Free energy of a spin-1/2 Heisenberg cluster of seven sites

Quantum spins a, b, c, d, e, f, g of size 1/2 have H = ΣJ S·S′ = a·f + a·g + b·c − (b·f + b·g + c·d + d·e + f·g). With ħ and Boltzmann's constant 1, bound F = −T ln Z at T = 1.

Bounds are rounded outwards (lower ones down, upper ones up), and the gaps between them come from the printed numbers.

There are 2⁷ = 128 states. With X = S(S + 1) = 3/4, the means mₙ of Hⁿ over them are m₁ = 0, m₂ = ΣJ²XX′/3 = (3×(3/4)² + 5×(3/4)²)/3 = 3/2 and, with two triangles, afg and bfg, m₃ = (2/3)ΣΠ(JX) − ΣJ³XX′/6 = (2/3)(−2×27/64) − (−9/8)/6 = −3/8. Exact integer traces give the next ones as 177/32, −105/32, 3507/128, −13125/512.

Adding angular momenta, a·(f + g) ≥ −1, b·c ≥ −3/4, −f·(b + g) ≥ −1/2, −b·g ≥ −1/4 and −d·(c + e) ≥ −1/2, so H ≥ −3. Likewise a·(f + g) ≤ 1/2, b·c ≤ 1/4, −(b·f + b·g + f·g) ≤ 3/4 and −d·(c + e) ≤ 1, so H ≤ 5/2.

Z/128 is the mean over the spectrum of φ(x) = exp(−x), whose derivatives alternate in sign. A Gauss, Radau or Lobatto rule replaces the spectrum by a few weighted nodes with the same first K moments. It fixes none, one or both of those two ends as nodes, and the others are the roots of an orthogonal polynomial. By Hermite's remainder it overestimates Z if it has a node at −3, and otherwise underestimates it.
K = 2: Radau gives (1/7) φ(−3) + (6/7) φ(1/2) ≈ 2.869 + 0.520, so F ≥ −6.073.
   Radau gives (25/31) φ(−3/5) + (6/31) φ(5/2) ≈ 1.469 + 0.016, so F ≤ −5.247.
K = 3: Lobatto gives (43/517) φ(−3) + 0.7971 φ(−1/16) + (54/451) φ(5/2) ≈ 1.6706 + 0.8485 + 0.0098, so F ≥ −5.780.
   Gauss, from the roots of 4x² + x − 6, gives 0.44923 φ((−1 − √97)/8) + 0.5508 φ((−1 + √97)/8) ≈ 1.7435 + 0.1822, so F ≤ −5.507.
K = 4: Radau, from the roots of 36x² − 25x − 37, gives (17/362) φ(−3) + 0.565186 φ((25 − √5953)/72) + 0.38785 φ((25 + √5953)/72) ≈ 0.94324 + 1.16624 + 0.09386, so F ≥ −5.643.
   Radau, from the roots of 172x² + 213x − 156, gives 0.288801 φ(−1.75513) + 0.64093 φ(0.51676) + (204/2903) φ(5/2) ≈ 1.6705 + 0.3823 + 0.0058, so F ≤ −5.574.
K = 5: Lobatto, from the roots of 4016x² + 1316x − 3871, gives 0.03155 φ(−3) + 0.4000 φ(−1.159) + 0.5171 φ(0.8315) + 0.05137 φ(5/2) ≈ 0.634 + 1.275 + 0.225 + 0.004, so F ≥ −5.612.
   Gauss, from the roots of 544x³ + 228x² − 1949x − 138, gives 0.1796 φ(−2.082) + 0.5810 φ(−0.07032) + 0.2394 φ(1.733) ≈ 1.440 + 0.623 + 0.042, so F ≤ −5.596.
K = 6: Radau, from the roots of x³ − 0.6288x² − 2.855x + 0.8234, gives 0.02127 φ(−3) + 0.26697 φ(−1.5522) + 0.5395 φ(0.2789) + 0.1723 φ(1.902) ≈ 0.427 + 1.261 + 0.408 + 0.026, so F ≥ −5.605.
   Radau, from the roots of x³ + 1.5953x² − 2.1261x − 1.3205, gives 0.12597 φ(−2.275) + 0.47248 φ(−0.4945) + 0.36476 φ(1.174) + 0.036789 φ(5/2) ≈ 1.225 + 0.775 + 0.113 + 0.003, so F ≤ −5.601.

Twenty traces took <0.01 s. Gaps are relative to −T ln 128 − F, which is 0.751 at the last row's midpoint.
K | F ≥ | F ≤ | gap
6 | −5.6043 | −5.6013 | 0.40%
7 | −5.60289 | −5.60240 | 0.065%
8 | −5.602579 | −5.602518 | 0.0081%
9 | −5.6025527 | −5.6025445 | 0.0011%
10 | −5.60254730 | −5.60254646 | 0.00011%
11 | −5.602546791 | −5.602546704 | 1.2×10⁻⁵%
For the lower bound at K = 6, the bond-by-bond floor −7/2 gives −5.6054, and the floor −2.68 from a certified diagonalization gives −5.6034.

The susceptibility has χT = tr M²e^(−H/T)/Z, with M = ΣSᶻ. The same rules bound that trace, on the spectrum weighted by M², and it is divided by the opposite bound on Z. The mean of M² over all states is ΣX/3 = 7/4, that of M²H is (2/9)ΣJXX′ = −1/4, and higher powers of H give 2, −67/64, 813/128, −351/64. With K = 12:
T | F ≥ | F ≤ | χT ≥ | χT ≤
4 | −19.599 | −19.598 | 1.791 | 1.792
2 | −10.088 | −10.087 | 1.787 | 1.788
1 | −5.603 | −5.602 | 1.668 | 1.669
1/2 | −3.739 | −3.738 | 1.321 | 1.322
1/4 | −3.081 | −3.078 | 0.93 | 0.95